A particle in a polyiamond of 37 triangles

·· ·· ·· ▲A ▼B ·· ·· ·· ··
·· ▼C ▲D ▼E ▲F ▼G ▲H ▼I ··
·· ▲J ▼K ▲L ▼M ▲N ▼O ▲P ··
▲Q ▼R ▲S ▼T ▲U ▼V ▲W ▼X ▲Y
·· ▲Z ▼a ▲b ▼c ▲d ▼e ·· ··
▲f ▼g ▲h ▼i ▲j ▼k ·· ·· ··

These equilateral triangles of side 1 are joined along their common edges. Bound the lowest eigenvalue λ₁ of the continuum −∇² with hard walls. Is the uncorrected Crouzeix–Raviart level a lower bound?

Bounds are rounded outwards (lower ones down, upper ones up), and the tabulated levels μ are rounded down. Gaps and percentages come from the printed numbers.

The area is 37√3/4, so Faber–Krahn gives λ₁ ≥ 1.134. Along the three lattice directions, chord lengths ℓ are at most (5, 5, 5) in T and U; (5, 5, 4) in L, S and V; (5, 4, 4) in D, F, K, M, N, R and W. Each chord costs at least π²/ℓ², |∇ψ|² is 2/3 of the three squared derivatives' sum, and no triangle, listed or not, has a smaller Σ1/ℓ² than the first, so λ₁ ≥ (2π²/3)(1/25 + 1/25 + 1/25) ≥ 0.7895.

Crouzeix–Raviart functions are linear on each triangle and match only at edge midpoints. Their lowest level μ obeys μu = 16u − 4s, where s sums u over the other edges of an edge's two triangles. By Collatz–Wielandt, the largest s/u for any positive u on the 45 inner edges bounds μ from below:

edge | u | s | s/u ≤
AB | 7 | 25 | 3.572
AE | 25 | 7 + 38 + 46 = 91 | 3.640
CD | 23 | 38 + 46 = 84 | 3.653
DE | 38 | 25 + 23 + 46 + 46 = 140 | 3.685
DK | 46 | 23 + 38 + 40 + 69 = 170 | 3.696
EF | 46 | 25 + 38 + 38 + 67 = 168 | 3.653
FG | 38 | 46 + 67 + 26 = 139 | 3.658
FM | 67 | 46 + 38 + 82 + 80 = 246 | 3.672
GH | 26 | 38 + 18 + 39 = 95 | 3.654
HI | 18 | 26 + 39 = 65 | 3.612
HO | 39 | 26 + 18 + 64 + 35 = 143 | 3.667
JK | 40 | 46 + 32 + 69 = 147 | 3.675
JR | 32 | 40 + 23 + 53 = 116 | 3.625
KL | 69 | 46 + 40 + 82 + 87 = 255 | 3.696
LM | 82 | 67 + 69 + 87 + 80 = 303 | 3.696
LT | 87 | 69 + 82 + 79 + 91 = 321 | 3.690
MN | 80 | 67 + 82 + 64 + 82 = 295 | 3.688
NO | 64 | 39 + 80 + 82 + 35 = 236 | 3.688
NV | 82 | 80 + 64 + 88 + 68 = 300 | 3.659
OP | 35 | 39 + 64 + 26 = 129 | 3.686
PX | 26 | 35 + 42 + 19 = 96 | 3.693
QR | 23 | 32 + 53 = 85 | 3.696
RS | 53 | 32 + 23 + 79 + 61 = 195 | 3.680
ST | 79 | 87 + 53 + 61 + 91 = 292 | 3.697
Sa | 61 | 53 + 79 + 36 + 56 = 224 | 3.673
TU | 91 | 87 + 79 + 88 + 82 = 336 | 3.693
UV | 88 | 82 + 91 + 82 + 68 = 323 | 3.671
Uc | 82 | 91 + 88 + 65 + 57 = 301 | 3.671
VW | 68 | 82 + 88 + 42 + 39 = 251 | 3.692
WX | 42 | 26 + 68 + 39 + 19 = 152 | 3.620
We | 39 | 68 + 42 + 34 = 144 | 3.693
XY | 19 | 26 + 42 = 68 | 3.579
Za | 36 | 61 + 16 + 56 = 133 | 3.695
Zg | 16 | 36 + 8 + 13 = 57 | 3.563
ab | 56 | 61 + 36 + 65 + 45 = 207 | 3.697
bc | 65 | 82 + 56 + 45 + 57 = 240 | 3.693
bi | 45 | 56 + 65 + 22 + 22 = 165 | 3.667
cd | 57 | 82 + 65 + 34 + 29 = 210 | 3.685
de | 34 | 39 + 57 + 29 = 125 | 3.677
dk | 29 | 57 + 34 + 14 = 105 | 3.621
fg | 8 | 16 + 13 = 29 | 3.625
gh | 13 | 16 + 8 + 22 = 46 | 3.539
hi | 22 | 45 + 13 + 22 = 80 | 3.637
ij | 22 | 45 + 22 + 14 = 81 | 3.682
jk | 14 | 29 + 22 = 51 | 3.643

So μ ≥ 16 − 4×207/56 = 17/14, from ab. Liu's bound 1/λ₁ ≤ 1/μ + (0.1893h)² allows for what such functions miss on triangles of side h. With h = 1 it gives λ₁ ≥ 1.163. From above, take a continuous piecewise linear ψ with these values on the lattice with h = 1/2, where dots lie on the wall:

                 ·   ·   ·
               ·   0   ·
     ·   ·   ·   3   ·   ·   ·   ·   ·
       ·   2   6   7   7   5   2   ·
         ·   8  12  13  11   7   ·
       ·   7  14  17  17  13   7   ·
     ·   6  13  18  20  18  12   5   ·
   ·   3   9  16  20  19  15   8   2   ·
 ·   ·   ·  11  17  18  15   8   ·   ·   ·
       ·   6  12  14  13   8   ·
     ·   3   7  10  10   6   ·
   ·   1   3   4   5   4   ·
 ·   ·   ·   ·   ·   ·   ·

With Σψ² = 6579 and Σψψ′ = 17930 over neighbouring pairs, λ₁ ≤ 32(19737 − 17930)/(19737 + 17930) ≤ 1.536. On finer meshes, the same two methods give:

h | edges | μ | lower | upper | gap/upper | time
1/2 | 201 | 1.381 | 1.364 | 1.525 | 11% | 9 ms
1/4 | 846 | 1.4176 | 1.4131 | 1.4692 | 3.8% | 10 ms
1/8 | 3468 | 1.4315 | 1.4303 | 1.4510 | 1.4% | 50 ms
1/16 | 14040 | 1.43690 | 1.43661 | 1.44448 | 0.54% | 0.5 s (also bounding λ₂ to λ₅)

Given λ₂ ≥ 3.09 from the last mesh, Lehmann–Goerisch with 2781 quartic functions narrows this to 1.440500 ≤ λ₁ ≤ 1.440531.

At h = 1, μ ≈ 1.283. With λ₁ ≈ 1.44052, and from h = 1 to 1/16, μ/λ₁ − 1 is −11%, −4.1%, −1.6%, −0.63% and −0.25%. So μ isn't seen to exceed λ₁ on these meshes, though only Liu's term guarantees a bound. That term accounts for 22% of the slack at h = 1/2 and 7.4% at 1/16.